Weighted clusters for the SU(4) Heisenberg model on a 1/4-depleted square lattice, J = (1, 0.4)

SU(4) spins, each with four colours, sit on an infinite square lattice with 1/4 of its sites removed. Its 2D cell has six sites (A1, A2, B1, B2, C1, C2), and B1(0,−1) is B1 shifted by (0,−1) cells. Each cell's eight bonds form two symmetry classes:
class 1, J₁ = 1: A1–B1, A1–B2, A2–B1(0,−1), A2–B2(−1,−1) (making chains)
class 2, J₂ = 0.4: A1–C1, A1–C2, A2–C1, A2–C2 (making squares)
H = Σ J Pᵢⱼ counts each bond once. Pᵢⱼ swaps two sites' colours. Bound the ground-state energy per site, e.

Bounds are rounded outwards (lower ones down, upper ones up), and a tiny safety margin can shift even round values. Gaps and percentages come from the printed numbers.

Let p₁, p₂ be the means of ⟨P⟩ over each class. Then e = (2/3)p₁ + (4/15)p₂. The contents of Young diagrams with at most four rows show p₁ ≥ −1 on a bond and 2p₁ + 2p₂ ≥ −3 on a four-arm star (A1, B1, B2, C1, C2). Multiplying by 0.4 and 2/15 and summing gives e ≥ −0.8000.

Any state bounds e from above. These repeat a unit along the given cell vectors, perhaps with commuting or disjoint gates on top, so that interval arithmetic can evaluate them on the infinite lattice.
optimized unit | repeated by | e ≤
six unentangled spins | (1,0) (0,1) | 10⁻⁶
three 8-site clusters | (2,2) (1,−1) | −0.5030
three 8-site clusters joined by four 2-site gates | (2,2) (1,−1) | −0.5188

For Anderson's cluster bound, spread one cell's total couplings, 4 for p₁ and 1.6 for p₂, over the matching terms in a cluster, to make an operator W. Averaged over its symmetry copies, ⟨W⟩ = 6e in the ground state, so e ≥ λ/6 for its lowest eigenvalue λ. The weights can be tuned, and other terms added with weights that cancel over equivalent places, since neither changes that average. These are five of 38 clusters tried with tuned weights, each the best trade-off of bound and simplicity in its size range, except IV, picked as a weaker contrast:
I, A1 with its four neighbours: A1, B1, B2, C1, C2
II, A1 with its four neighbours and two further sites: A1, B1, B2, C1, C2, A2(0,1), A2(1,1)
III, A1 with its four neighbours and three further sites: A1, C1, C2, A2, B1, B2, A2(0,1), A2(1,1)
IV, a class-2 square with its four neighbours: A1, C1, A2, C2, B1, B2, B1(0,−1), B2(−1,−1)
V, A1 with its four neighbours and five further sites: A1, C1, C2, A2, B1, B2, A2(0,1), A2(1,1), B1(1,0), B2(−1,0)

The table has certified lower bounds on e, with the number of free weights in brackets. The gap is from a row's best bound to the best trial state's energy, relative to 0.7521, that state's depth below the infinite-temperature energy 7/30.
cluster | sites | bonds by class | equal weights | tuned weights | added pair terms | added three-site terms | gap | seconds
I | 5 | 2+2 | −0.8001 | none free | none free | none free | 37% | <0.1
II | 7 | 4+2 | −0.6949 | −0.6498 (1) | none free | none free | 17% | 0.4
III | 8 | 4+4 | −0.7235 | −0.6451 (2) | none free | −0.6451 (3) | 17% | 0.5
IV | 8 | 4+4 | −0.8001 | none free | none free | none free | 37% | 0.1
V | 10 | 6+4 | −0.7460 | −0.6441 (3) | −0.6431 (5) | not run | 17% | 3
On V, tuned weights close 45% of the gap from −0.7460 and added pair terms 0.44%. The 7 sites of II beat the 8 of IV by 0.1503.

Number the sites of III from 1 to 8. Each row's terms share its weight evenly.
for | terms | equal weight | mean in a ground state of that W | tuned weight
p₁ | 1–5, 1–6 | 2 | −0.794 | 2.7
p₁ | 5–7, 6–8 | 2 | −0.945 | 1.3
p₂ | 1–2, 1–3 | 0.8 | −0.109 | 1.5
p₂ | 2–4, 3–4 | 0.8 | −0.969 | 0.1
Equal weights let p₂ be −0.969 on 2–4 but −0.109 on the equivalent 1–2. Tuning gives these two terms the weights 0.050 and 0.75, and both means become −0.500 in a mixture of the tuned W's lowest states. For the Young diagrams [2,2,2,2], [3,3,1,1], [3,2,2,1], [4,2,1,1], [5,1,1,1], W's lowest levels are −3.8708, −3.8666, −3.8652, −3.8599, −3.7374, and no other sector goes below the least of them. With these rounded weights, interval Cholesky factorization proves W ≥ −3.8708, so e ≥ −0.6452. The table's −0.6451 comes from a separate certificate, with the weights tuned to seven decimals.

The best lower bound is the table's entry for V with added pair terms, whose certificate isn't printed. So −0.6431 ≤ e ≤ −0.5188, which is 0.5188 to 0.6431 below the unentangled state's 0.
uncertified mean | optimum of cluster V | best trial state | difference × coefficient in e
p₁ | −0.7465 | −0.6681 | 0.0523
p₂ | −0.5450 | −0.2753 | 0.0719
The last column adds up to 0.1242, which differs from cluster V's gap of 0.1243 owing to rounding.

Retuning cluster III, without added terms, at other values of J₂ gives these bounds, beside its uncertified means:
J₂ | e ≥ | p₁ | p₂
−0.2 | −0.6627 | −0.88 | 0.59
0 | −0.6001 | −0.90 | 0.26
0.2 | −0.6001 | −0.86 | −0.18
0.6 | −0.7237 | −0.70 | −0.64
0.8 | −0.8123 | −0.67 | −0.69
1.2 | −1.0040 | −0.61 | −0.75
Used as a trial state at another J₂, the original ground state has energy e + ((2/3)p₂)(J₂ − 0.4), which can't be below that row's bound. Since e ≤ −0.5188, J₂ = 1.2 gives p₂ ≥ (−1.0040 + 0.5188)/(8/15) ≥ −0.910 and J₂ = 0 gives p₂ ≤ (−0.6001 + 0.5188)/(−4/15) ≤ 0.305.